Energy bounds for the spin-1 Heisenberg chain with Fibonacci bonds

An infinite chain has spins Sₙ of length 1 (ħ = 1). A bond of type A adds 0.75 Sₙ·Sₙ₊₁ to H, and one of type B adds Sₙ·Sₙ₊₁. Each site adds 0.5 (Sᶻₙ)². The letters are those of the infinite word that A → AB, B → A generates. Bound the ground-state energy per site, e.

Bounds are rounded outwards (lower ones down, upper ones up). Gaps come from the printed bounds.

The word begins ABAABABAABAABABAABABAABA. The letter counts transform by [[1, 1], [1, 0]], with leading eigenvalue (1 + √5)/2, so A and B have frequencies (−1 + √5)/2 and (3 − √5)/2. Counting longer words in the substituted ones gives theirs likewise. Share each term equally among the windows of three spins that hold it. H is the sum of the windows' operators, so e is at least the mean of their lowest levels.

bonds | frequency | operator | lowest level
AA | −2 + √5 | 0.375 S₁·S₂ + 0.375 S₂·S₃ + (1/6) (Sᶻ₁)² + (1/6) (Sᶻ₂)² + (1/6) (Sᶻ₃)² | −0.89719
AB | (3 − √5)/2 | 0.375 S₁·S₂ + 0.5 S₂·S₃ + (1/6) (Sᶻ₁)² + (1/6) (Sᶻ₂)² + (1/6) (Sᶻ₃)² | −1.09083
BA | (3 − √5)/2 | 0.5 S₁·S₂ + 0.375 S₂·S₃ + (1/6) (Sᶻ₁)² + (1/6) (Sᶻ₂)² + (1/6) (Sᶻ₃)² | −1.09083

So e ≥ −1.0452.

On four spins equal shares give −1.0201. Shares may depend on the word, if they still add up along the chain. These optimized and rounded ones do better:

bonds | frequency | operator | lowest level
AAB | −2 + √5 | 0.15 S₁·S₂ + 0.6 S₂·S₃ + 0.5 S₃·S₄ − 0.05 (Sᶻ₁)² + 0.25 (Sᶻ₂)² + 0.45 (Sᶻ₃)² + 0.1 (Sᶻ₄)² | −1.4294
ABA | (3 − √5)/2 | 0 | 0
BAA | −2 + √5 | 0.5 S₁·S₂ + 0.6 S₂·S₃ + 0.15 S₃·S₄ + 0.1 (Sᶻ₁)² + 0.45 (Sᶻ₂)² + 0.25 (Sᶻ₃)² − 0.05 (Sᶻ₄)² | −1.4294
BAB | (7 − 3√5)/2 | 0.5 S₁·S₂ + 0.75 S₂·S₃ + 0.5 S₃·S₄ + 0.1 (Sᶻ₁)² + 0.4 (Sᶻ₂)² + 0.4 (Sᶻ₃)² + 0.1 (Sᶻ₄)² | −2.0428

So e ≥ −0.9730.

From above, cut the chain into blocks in symmetrized ground states, so that cut bonds average to zero. For example, open blocks have ground energies −0.943 for A, −1.414 for B, −2.793 for AAB, −2.692 for ABA and −3.218 for BAB. Optimized cuts give e ≤ −0.582 for blocks of up to 2 spins, −0.723 for 4, −0.775 for 6, −0.810 for 8 and −0.824 for 10. With up to six, the main blocks are BAABA (27% of the spins), ABAAB (27%) and BAB (18%). After 15 substitutions A and B become blocks of 1597 and 987 spins that tile the chain with the frequencies of A and B. On them, matrix-product states of bond dimension 16 have energies of at most −1424.05 and −880.08, so the mean energy over the mean length gives e ≤ −0.891.

In the optimized lower bounds below, each window may pass to the next any operator on their common spins, which can beat the shares printed above. A gap is the distance to −0.891, as a fraction of that bound's depth below the infinite-temperature energy of 1/3.

spins | words | equal shares | gap | optimized | gap | time
3 | 3 | −1.0452 | 13% | −0.995 | 8.5% | 0.3 s
4 | 4 | −1.0201 | 11% | −0.973 | 6.7% | 0.9 s
5 | 5 | −0.976 | 6.9% | −0.933 | 3.4% | 7 s

Hence −0.933 ≤ e ≤ −0.891. The lower bound comes from the optimized windows of five spins in this table, by a separate certificate that is not printed.